Weighted cluster bounds for the spinless model with two repulsions on the two-leg ladder at n = 1/3

Spinless fermions move on an infinite one-dimensional lattice with sites A and B in each cell. Each cell's bonds, with the far end's cell offset in brackets, are of three types:
  α (legs): A–A(1), B–B(1), with t = 1, V = 2
  β (rungs): A–B, with t = 2, V = 2
  γ (farther pairs): A–B(1), B–A(1), with t = 0, V = 1.5
Each site has five bonds.

  H = Σ_bonds [−t T_ij + V n_i n_j],

with T_ij = c†_i c_j + h.c. and n_i = c†_i c_i. There are n = 1/3 fermions per site, or 2/3 per cell, and e is the ground-state energy per site. How well do clusters of 2 to 14 sites bound e from below?

Bounds are rounded outwards (lower ones down, upper ones up). Unless stated otherwise, gaps and percentages come from the printed numbers.

Single bonds. First write H as a sum of two-site operators h.
  α, 2 per cell: h = −T_12 + 2 n_1 n_2. With N = 0 to 2 fermions the lowest levels are 0, −1 and 2.
  β, 1 per cell: h = −2 T_12 + 2 n_1 n_2. The levels are 0, −2 and 2.
  γ, 2 per cell: h = 1.5 n_1 n_2. The levels are 0, 0 and 1.5.
The minima add, so e ≥ [2 × (−1) − 2 + 2 × (0)]/2 = −2.0000.

Upper bounds come from trial states. Uncorrelated sites, filled at random, have energy 0.5. A Hartree–Fock state in a tripled cell (densities that differ by up to 0.08 on equivalent sites) gives e ≤ −0.6208. Matrix-product states of bond dimension 16, 40 and 100 give e ≤ −0.6296, −0.6297 and −0.6298. A gap is the distance from a lower bound to −0.6298, relative to the energy 0.5 + 0.6298 = 1.1298 gained over the uncorrelated sites.

Anderson's clusters. Averaging a ground state over the lattice's symmetries keeps its energy and gives equivalent terms equal means. All sites are equivalent. So if a cluster operator h has the same total coefficient, for each type of term, as one cell of H − μ Σ n_i, then 2e − (2/3)μ = ⟨h⟩, which is at least the lowest level λ of h over all sectors of particle number. Each bound has its own best μ, and a cluster's means refer to a mixture of the lowest states of h with the right density. The table gives the lower bound on e when each total is shared equally, and when the shares are optimized. Sites are named by position, so B1 is site B of cell 1.
row | sites | shape | bonds | largest sector | equal weights | optimized | gap | seconds
(a) | A0 B0 A1 | triangle | 1α 1β 1γ | 3 | −1.4143 | −1.3334 | 62% | <0.1
(b) | A0 B0 A1 B1 | complete graph | 2α 2β 2γ | 6 | −0.7943 | −0.7943 | 15% | <0.1
(c) | A0 B0 A1 B1 A2 | five triangles | 3α 2β 3γ | 10 | −0.8407 | −0.7192 | 7.9% | <0.1
(d) | A0 B0 A1 B1 A2 B2 | eight triangles | 4α 3β 4γ | 20 | −0.8642 | −0.7097 | 7.1% | <0.1
(e) | A0 B0 A1 B1 A2 B2 A3 | nine triangles | 5α 3β 5γ | 35 | −0.7963 | −0.6894 | 5.3% | 0.3
(f) | A0 B0 A1 B1 A2 B2 A3 B3 | twelve triangles | 6α 4β 6γ | 70 | −0.7254 | −0.6566 | 2.4% | 0.1
(g) | A0 B0 A1 B1 A2 B2 A3 B3 A4 | 13 triangles | 7α 4β 7γ | 126 | −0.7796 | −0.6566 | 2.4% | 0.4
(h) | A0 B0 A1 B1 A2 B2 A3 B3 A4 B4 | 16 triangles | 8α 5β 8γ | 252 | −0.7206 | −0.6478 | 1.6% | 0.3
(i) | A0 B0 A1 B1 A2 B2 A3 B3 A4 B4 A5 B5 | 20 triangles | 10α 6β 10γ | 924 | −0.7289 | −0.6476 | 1.6% | 1
(j) | A0 B0 A1 B1 A2 B2 A3 B3 A4 B4 A5 B5 A6 B6 | 24 triangles | 12α 7β 12γ | 3432 | −0.6969 | −0.6399 | 0.89% | 3
With equal weights (c), (d), (e), (g) and (i) each lose to some smaller cluster. Optimized, (e) with 7 sites beats every equal-weight row.

Number the sites as listed, from 1. Row (a) has bonds α 13, β 12, γ 23. Its optimized weights, at μ = 0, round to
  h = −2 T_13 − 2 T_12 + 4 n_1 n_3 + 2 n_1 n_2 + 3 n_2 n_3 + 1.34 n_1 − 0.67 n_2 − 0.67 n_3.
With 0, 1, 2, … fermions the lowest levels are about 0.00, −2.667, −0.42, 9.00. The proved minimum gives e ≥ −2.6667/2 ≥ −1.3334.

Row (c) has bonds α 13 24 35, β 12 34, γ 14 23 45. Its optimized weights, at μ = 2.46, round to
  h = −0.88 T_13 − 0.71 T_24 − 0.41 T_35 − 0.89 T_12 − 1.11 T_34 + 1.98 n_1 n_3 + 1.53 n_2 n_4 + 0.49 n_3 n_5 + 0.82 n_1 n_2 + 1.18 n_3 n_4 + 1.04 n_1 n_4 + 2.07 n_2 n_3 − 0.11 n_4 n_5 − 1.22 n_1 − 1.32 n_2 − 1.29 n_3 − 1.19 n_4 + 0.1 n_5.
The levels are about 0.00, −3.077, −3.081, −3.00, −1.27, 4.08. The proved minimum gives e ≥ [−3.0811 + 2.46 × 2/3]/2 ≥ −0.7206. A separate certificate, not shown, has less rounded coefficients, and its own minimum over all particle numbers gives −0.7192.

Row (d) has bonds α 13 24 35 46, β 12 34 56, γ 14 23 36 45. Its optimized weights, at μ = 1.89, round to
  h = −2(T_13 + T_24 + T_35 + T_46)/4 − 0.16(T_12 + T_56)/2 − 1.84 T_34 + 4(n_1 n_3 + n_2 n_4 + n_3 n_5 + n_4 n_6)/4 + 1.27(n_1 n_2 + n_5 n_6)/2 + 0.73 n_3 n_4 + 3(n_1 n_4 + n_2 n_3 + n_3 n_6 + n_4 n_5)/4 − 3.04(n_1 + n_2 + n_5 + n_6)/4 − 0.74(n_3 + n_4)/2.
The levels are about 0.00, −2.51, −2.679, −2.654, −2.38, −0.60, 5.22. The proved minimum gives e ≥ [−2.6795 + 1.89 × 2/3]/2 ≥ −0.7098. A separate certificate with less rounded coefficients gives −0.7097.

Row (f) has bonds α 13 24 35 46 57 68, β 12 34 56 78, γ 14 23 36 45 58 67. In its certificate, at μ = 1.93, h is the sum over rows of the coefficient times the average of the operators.
operators | equal share | mean at equal shares (uncertified) | optimized coefficient, rounded
T_ij on α bonds, total −2:
  T_13, T_24, T_57, T_68 | 2/3 | 0.25 | −1.14
  T_35, T_46 | 1/3 | 0.35 | −0.86
T_ij on β bonds, total −2:
  T_12, T_78 | 1/2 | 0.84 | −0.16
  T_34, T_56 | 1/2 | 0.49 | −1.84
n_i n_j on α bonds, total 4:
  n_1 n_3, n_2 n_4, n_5 n_7, n_6 n_8 | 2/3 | 0.08 | 2.36
  n_3 n_5, n_4 n_6 | 1/3 | 0.02 | 1.64
n_i n_j on β bonds, total 2:
  n_1 n_2, n_7 n_8 | 1/2 | 0.00 | 0.96
  n_3 n_4, n_5 n_6 | 1/2 | 0.00001 | 1.04
n_i n_j on γ bonds, total 3:
  n_1 n_4, n_2 n_3, n_5 n_8, n_6 n_7 | 2/3 | 0.09 | 1.84
  n_3 n_6, n_4 n_5 | 1/3 | 0.02 | 1.16
n_i, total −3.86:
  n_1, n_2, n_7, n_8 | 1/2 | 0.42 | −1.83
  n_3, n_4, n_5, n_6 | 1/2 | 0.25 | −2.03
The levels are about 0.00, −1.92, −2.600, −2.600, −2.50, −2.00, −1.04, 1.30, 5.14. The proved minimum gives e ≥ [−2.6000 + 1.93 × 2/3]/2 ≥ −0.6567. A separate certificate with less rounded coefficients gives −0.6566. Equal weights let ⟨T_12⟩ exceed ⟨T_34⟩ by 0.35, and the optimum brings both to about 0.67.

Reweighting (f) gains 0.0688, or 72% of its gap at equal weights. By the unrounded bounds of separate runs, reweighting only T_ij gives over 99% of that gain, only n_i gives 96% and only n_i n_j gives 79%. Reweighting all but T_ij gives 99%, all but n_i gives over 99% and all but n_i n_j gives over 99%.

The gap 0.0268 of (f) splits among the terms of H by the difference of their uncertified means:
term | coefficient per site | mean in the bound | in the best trial state | part of the gap
T_ij on α bonds | −1 | 0.2903 | 0.2691 | 0.021
T_ij on β bonds | −1 | 0.6651 | 0.6655 | −0.0004
n_i n_j on α bonds | 2 | 0.0808 | 0.0828 | 0.004
n_i n_j on β bonds | 1 | 0.0001 | 0.00001 | −0.00009
n_i n_j on γ bonds | 1.5 | 0.0915 | 0.0928 | 0.002

Result: −0.6399 ≤ e ≤ −0.6298, a gap of 0.89%. The lower bound comes from row (j), by a separate certificate that is not shown.